Is there a gap in a qubit chain with the moves 0100 ↔ 1000, 0101 ↔ 0110 and 0111 ↔ 1101?

Each site of an infinite chain has the states |0⟩, |1⟩, and H = Σhᵢ, where hᵢ acts on 4 consecutive sites as P₁ + P₂ + P₃ + 2P₄, with orthogonal projectors on
P₁: |0100⟩ + 3|1000⟩
P₂: 3|0101⟩ − 2|0110⟩
P₃: 2|0111⟩ − 3|1101⟩
P₄: the span of |0011⟩, |1001⟩, |1111⟩
Bound Δ, the infimum of the positive spectrum over all finite defects and domain walls between zero-energy states.

All bounds are rounded outwards (lower ones down, upper ones up). The percentage width comes from the printed bounds, as does the percentage after “at least”, which is rounded down.

The moves conserve the count N(1). Up to period 3, the repeating pattern on which no term acts is 0.

Upper bounds. H maps a finite defect in such patterns only to other shapes and positions of it, and any positive level among these is at least Δ (z is the Bloch phase per step, tried at ±1). A search of hundreds of defects for low levels gave this example:
- …000 1 000… only hops, in steps of 1. On it 10H = 10 + 3z + 3z⁻¹. At z = −1 this is 2/5.

On 5 sites, h₁+h₂ splits the strings on which it acts into connected classes:
00011 (and 3 more with this spectrum): 2
00100 01000 10000: [[1,3,0], [3,10,3], [0,3,9]]/10, eigenvalues 0, 7/10, 13/10
00101 00110 (and 1 more with this spectrum): [[9,−6], [−6,30]]/13, characteristic polynomial 13x² − 39x + 18, eigenvalues (39 − 3√65)/26, (39 + 3√65)/26
00111 01011 01101: [[30,0,−6], [0,9,−6], [−6,−6,13]]/13, characteristic polynomial 169x³ − 676x² + 705x − 162, eigenvalues 0.320, 1.21, 2.47
01001 10001: [[21,3], [3,9]]/10, characteristic polynomial 5x² − 15x + 9, eigenvalues (15 − 3√5)/10, (15 + 3√5)/10
01010 01100 (and 4 more with this spectrum): [[9,−6], [−6,4]]/13, eigenvalues 0, 1
10011 (and 1 more with this spectrum): 4

On 7 sites, h₁+h₂+h₃+h₄ has these lowest classes:
0000100 0001000 0010000 0100000 1000000: [[1,3,0,0,0], [3,10,3,0,0], [0,3,10,3,0], [0,0,3,10,3], [0,0,0,3,9]]/10, characteristic polynomial x(100x² − 170x + 61)(100x² − 230x + 121), eigenvalues 0, (17 − 3√5)/20, (23 − 3√5)/20, (17 + 3√5)/20, (23 + 3√5)/20
the 19 strings connected to 0001111: eigenvalues 0.268, 0.575, 0.764, 0.843, …
the 9 strings connected to 0011100: eigenvalues 0.350, 0.706, 0.922, 1.20, …
1001110 1010101 1010110 1011001 1011010: [[56,0,0,0,−6], [0,18,−6,−6,0], [0,−6,13,0,−6], [0,−6,0,30,0], [−6,0,−6,0,13]]/13, eigenvalues 0.383, 1.07, 1.65, 2.52, …
1001111 1010111 1011011 1011101 1011110 1110101 1110110: [[82,0,−6,0,0,0,0], [0,13,−6,−6,0,0,0], [−6,−6,13,0,0,0,0], [0,−6,0,13,0,−6,0], [0,0,0,0,30,0,−6], [0,0,0,−6,0,18,−6], [0,0,0,0,−6,−6,13]]/13, eigenvalues 0.255, 0.576, 0.940, 1.50, …
1011100 1110100 1111000: [[40,−60,0], [−60,103,39], [0,39,377]]/130, characteristic polynomial 130x³ − 520x² + 407x − 8, eigenvalues 0.0202, 1.04, 2.94

A short certificate, checked exactly, is M = 0.25{h₁,h₂} + 0.2{h₂,h₃} + 0.35{h₃,h₄} + 0.2{h₄,h₅} + 0.1{h₁,h₃} + 0.35{h₂,h₄} + 0.55{h₃,h₅} + 0.5{h₁,h₄} + 0.5{h₂,h₅} + {h₁,h₅} + ΣᵢΣ_P aᵢ(P) g(P) Pᵢ ≥ 0, where h = Σg(P) P:
projector | g | a₁, a₂, a₃, a₄, a₅ | g − Σa
P₁ | 1 | 0.1, 0.14, 0.15, 0.17, 0.11 | 0.33
P₂ | 1 | 0.17, 0.16, 0.1, 0.15, 0.09 | 0.33
P₃ | 1 | −0.05, 0.4, 0.3, 0.25, −0.23 | 0.33
P₄ | 2 | 0.25, 0.3, 0.6, 0.4, 0.12 | 0.33
The anticommutators have total weight 1 at each distance up to 4, as in H², and farther terms commute and have products ≥ 0. So the translates of M add up to at most H² − 0.33H, and Δ ≥ 0.33.

Lower bounds. Let εₘ be the least nonzero level of m consecutive terms with open ends. Terms more than 3 apart commute, so their products are ≥ 0, and ‖h‖ ≤ 2. Squaring the block and adding its translates, as Knabe did, then gives Δ ≥ (mεₘ − 3² × 2)/(m − 3), which no length below makes positive. More flexibly, a semidefinite program makes Σᵢⱼhᵢhⱼ/(m − |i − j|) − γΣhᵢ/m + Y⊗1 − 1⊗Y ≥ 0 on the block, where Y acts on the excited states of m − 1 terms, within each class of strings that they connect. Over all translates Y cancels and only distant products are missing, so H² ≥ γH and Δ ≥ γ.
m | largest matrix | εₘ ≥ | in the class of | unknowns in Y | γ | seconds
4 | 19 | 0.0201 | 1011100 | 115 | fails (≈ −0.0031) | 0.08
5 | 45 | 0.2710 | 00011111 | 475 | 0.399999 | 0.3
6 | 113 | 0.3311 | 000011111 | – | not run | 0.08
7 | 236 | 0.4456 | 0000000100 | – | not run | 0.2

What mattered at m = 5. Each version of that inequality is limited by a worst block state (uncertified), whose products at distance 0, 1, … add up to about the best γ, in units of its energy. With Y = 0 it has 43, 26, 21, 4, 6% of its energy on successive terms, whereas Y forces equal shares.
version | % of its energy in the leading parts of h | products by distance | γ
Y = 0 | P₂: 53, P₃: 35, P₁: 6, P₄: 6 | 1.053, −0.440, −0.261, −0.471, 0.0001 | none
no products beyond distance 3 | P₁: 100 | 1.000, −0.600, ≈0, ≈0 | 0.399999
full | P₁: 100 | 1.000, −0.600, ≈0, ≈0, ≈0 | 0.399999

So 0.399999 ≤ Δ ≤ 2/5, a width of under 0.001% of the upper bound. The level ε₇ exceeds Δ by at least 11%.